3-state Potts model on the quartz net, with J₁, J₂, J₃ and J₄

The infinite quartz net has sites (1,0,0), (0,1,1), (1,1,2), repeated with periods (2,0,0), (0,2,0) and (0,0,3), with metric R² = 2x² + 2xy + 2y² + z². Each site has one of 3 colours s, and H = Σ J δ(sᵢ, sⱼ), counting each pair once, with couplings labelled by symmetry class.

class | R² | example | pairs per site
1 | 3 | (1,0,0) to (0,1,1) | 2
2 | 6 | (1,0,0) to (1,1,2) | 2
3 | 7 | (−1,0,0) to (0,1,1) | 2
4 | 8 | (1,0,0) to (1,2,0), ends share 1 class-1 neighbour | 2

Bound the ground-state energy per site, E₀, for (J₁, J₂, J₃, J₄) = (−5, 1, 3, 1), (8, 2, 6, 5) and (5, −1, 1, 1).

With spatial averages P = ⟨δ(sᵢ, sⱼ)⟩, the energy per site is E = 2J₁P₁ + 2J₂P₂ + 2J₃P₃ + 2J₄P₄. An inequality that holds in every state of a small cluster can be averaged over all the cluster's symmetry images. That makes it a linear constraint on these moments in any configuration, periodic or not. Below, a, b, c, … are the values on a cluster's sites, in order, and brackets give the classes of their pairs. Each step adds a constraint that the last optimum violates, and minimizes E again. The steps were picked from a wider search, with the final certificate known.

For (−5, 1, 3, 1), E = −10P₁ + 2P₂ + 6P₃ + 2P₄. Term by term, E ≥ −10 at the moments (P₁, P₂, P₃, P₄) = (1, 0, 0, 0).
On the triangle a (1,0,0), b (−1,2,0), c (0,1,1) [ac, bc in class 1; ab in 4], weights 1, 1, −1 give ⟨Σ N²⟩ = 3 − 4P₁ + 2P₄ ≥ 1, or L₁ = 1 − 2P₁ + P₄ ≥ 0. Here N is the total weight of the sites of one colour, and 3 integers with a given sum have the least Σ N² when as equal as possible. It was −1 at the last optimum; now linear programming gives E ≥ −8 at (1, 0, 0, 1).
On the right triangle a (1,0,0), b (0,1,1), c (1,1,2) [ab, bc in 1; ac in 2], weights 1, −1, 1 give ⟨Σ N²⟩ = 3 − 4P₁ + 2P₂ ≥ 1, or L₂ = 1 − 2P₁ + P₂ ≥ 0. It was −1; now E ≥ −6 at (1, 1, 0, 1).
On (1,0,0), (0,1,1), (1,−1,2) [ab in 1; ac in 2; bc in 3], weights −1, 1, 1 give ⟨Σ N²⟩ = 3 − 2P₁ − 2P₂ + 2P₃ ≥ 1, or L₃ = 1 − P₁ − P₂ + P₃ ≥ 0. It was −1; now E ≥ −16/3 at (2/3, 1/3, 0, 1/3).
The certificate is E + 16/3 = 2L₁ + (8/3)L₂ + (2/3)L₃ + (16/3)P₃, in which no term is negative. From above, a search of periodic cells suggests colour 1 where 2x − 2y + 3z ≡ 0, 1, 2 mod 6; otherwise colour 2 (18-site cell). Per cell 24 of 36, 12 of 36, 0 of 36 and 12 of 36 pairs are alike, which matches the optimum, so E₀ = −16/3.
Relative to the ordering energy (a uniformly random configuration’s energy minus this one’s), 16/3, the gap went 88%, 50%, 13%, 0, and dropping one constraint reopens it to 13% (L₁), 50% (L₂) or 13% (L₃). For general couplings the multipliers are 2J₄ on L₁, (2J₂ − 2J₁ − 4J₄)/3 on L₂, (−2J₁ − 4J₂ − 4J₄)/3 on L₃ and (2J₁ + 4J₂ + 6J₃ + 4J₄)/3 on P₃. Varying J₄ alone, the proof holds for 0 ≤ J₄ ≤ 3/2. Above 3/2 the structure is beaten by colour 1 where 2x − 2y + 3z ≡ 0, 1 mod 6; colour 2 for 4, 5; otherwise colour 3 (18-site cell), with moments (1/2, 0, 0, 0).

For (8, 2, 6, 5), E = 16P₁ + 4P₂ + 12P₃ + 10P₄. With L₁ to L₃, E ≥ 0 at (0, 0, 0, 0).
On the tetrahedron a (1,0,0), b (1,2,0), c (0,1,1), d (2,1,1) [ac, bd in 1; ad, bc in 3; ab, cd in 4], unit weights give ⟨Σ N²⟩ = 4 + 4P₁ + 4P₃ + 4P₄ ≥ 4+1+1, or L₄ = −1 + 2P₁ + 2P₃ + 2P₄ ≥ 0. It was −1; now E ≥ 5 at (0, 0, 0, 1/2).
On the tetrahedron a (1,1,−1), b (1,0,0), c (1,2,0), d (0,1,1) [ab, ac, bd in 1; ad in 2; cd in 3; bc in 4], unit weights give ⟨Σ N²⟩ = 4 + 6P₁ + 2P₂ + 2P₃ + 2P₄ ≥ 4+1+1, or L₅ = −1 + 3P₁ + P₂ + P₃ + P₄ ≥ 0. It was −1/2; now E ≥ 13/2 at (1/4, 0, 0, 1/4).
On the tetrahedron a (1,0,0), b (1,2,0), c (0,1,1), d (1,1,2) [ac, cd in 1; ad, bd in 2; bc in 3; ab in 4], unit weights give ⟨Σ N²⟩ = 4 + 4P₁ + 4P₂ + 2P₃ + 2P₄ ≥ 4+1+1, or L₆ = −1 + 2P₁ + 2P₂ + P₃ + P₄ ≥ 0. It was −1/4; now E ≥ 20/3 at (1/6, 1/6, 0, 1/3).
On a (1,0,0), b (1,2,0), c (0,1,1), d (2,1,1), e (1,1,2) [ac, bd, ce, de in 1; ae, be in 2; ad, bc in 3; ab, cd in 4], unit weights give ⟨Σ N²⟩ = 5 + 8P₁ + 4P₂ + 4P₃ + 4P₄ ≥ 4+4+1, or L₇ = −1 + 2P₁ + P₂ + P₃ + P₄ ≥ 0. It was −1/6; now E ≥ 7 at (0, 1/2, 0, 1/2).
On a (1,0,0), b (1,2,0), c (0,1,1), d (2,1,1), e (1,1,2), with [ab] for δ(a, b), add these lines, whose means follow the arrows:
  2([ac] + [bd] + [ce] + [de]) → 8P₁
  [ae] + [be] → 2P₂
  2([ad] + [bc]) → 4P₃
  2[cd] + [ab] → 3P₄
Over 3⁵ states the least sum is 3, so L₈ = −3 + 8P₁ + 2P₂ + 4P₃ + 3P₄ ≥ 0. It was −1/2; now E ≥ 22/3 at (1/6, 1/3, 0, 1/3).
The certificate is E − 22/3 = (8/3)L₄ + (8/3)L₇ + (2/3)L₈ + (4/3)P₃. Take colour 1 where 2x − 2y + 3z ≡ 0, 2 mod 6; colour 2 for 1, 5; otherwise colour 3 (18-site cell). Per cell 6 of 36, 12 of 36, 0 of 36 and 12 of 36 pairs are alike, which matches the optimum, so E₀ = 22/3.
Relative to the ordering energy, 14 − 22/3 = 20/3, the gap went 110%, 35%, 13%, 10%, 5.0%, 0, and dropping one constraint reopens it to 20% (L₄), 5.0% (L₇) or 5.0% (L₈). The simpler choice of colour 1 where 2x + y + 4z ≡ 1, 3 mod 8; colour 2 for 0, 4, 7; otherwise colour 3 (12-site cell) has moments (1/4, 1/4, 1/6, 1/12), so the certificate's nonzero terms are L₈ = 5/12 and P₃ = 1/6, and it lies (2/3)·(5/12) + (4/3)·(1/6) = 1/2 above the lower bound.

For (5, −1, 1, 1), E = 10P₁ − 2P₂ + 2P₃ + 2P₄. With L₁ to L₈, E ≥ −1 at (0, 1, 0, 1/2).
On (1,0,0), (1,2,0), (1,1,2) [ac, bc in 2; ab in 4], weights 1, 1, −1 give ⟨Σ N²⟩ = 3 − 4P₂ + 2P₄ ≥ 1, or L₉ = 1 − 2P₂ + P₄ ≥ 0. It was −1/2; now E ≥ −1/2 at (0, 3/4, 0, 1/2).
The certificate is E + 1/2 = (1/2)L₄ + L₉ + 9P₁ + P₃. Take colour 1 at (1,0,0), (3,0,0), (1,1,2), (3,3,2), (2,1,4), (2,3,4); colour 2 at (1,2,0), (3,2,0), (3,1,2), (1,3,2), (0,1,4), (0,3,4); otherwise colour 3, with periods (4,0,0), (0,4,0), (0,0,6) (24-site cell). Per cell 0 of 48, 36 of 48, 0 of 48 and 24 of 48 pairs are alike, which matches the optimum, so E₀ = −1/2.
Relative to the ordering energy, 4 + 1/2 = 9/2, the gap went 11%, 0, and dropping one constraint reopens it to 11% (L₉). Dropping just L₄ costs nothing. For general couplings the multipliers are (J₂ + 2J₄)/2 on L₄, −J₂ on L₉, 2J₁ − J₂ − 2J₄ on P₁ and 2J₃ − J₂ − 2J₄ on P₃. Varying J₄ alone, the proof holds for 1/2 ≤ J₄ ≤ 3/2. Below 1/2 the structure is beaten by colour 1 where z ≡ 0 mod 2; otherwise colour 2 (6-site cell), with moments (0, 1, 0, 1). Above 3/2 it is beaten by colour 1 where 3y + z ≡ 0, 1, 8 mod 9; colour 2 for 2, 3, 4; otherwise colour 3 (9-site cell), with moments (0, 2/3, 1/6, 1/3).

The searches whose results were kept took 0.05 s, with candidate clusters and inequalities already listed.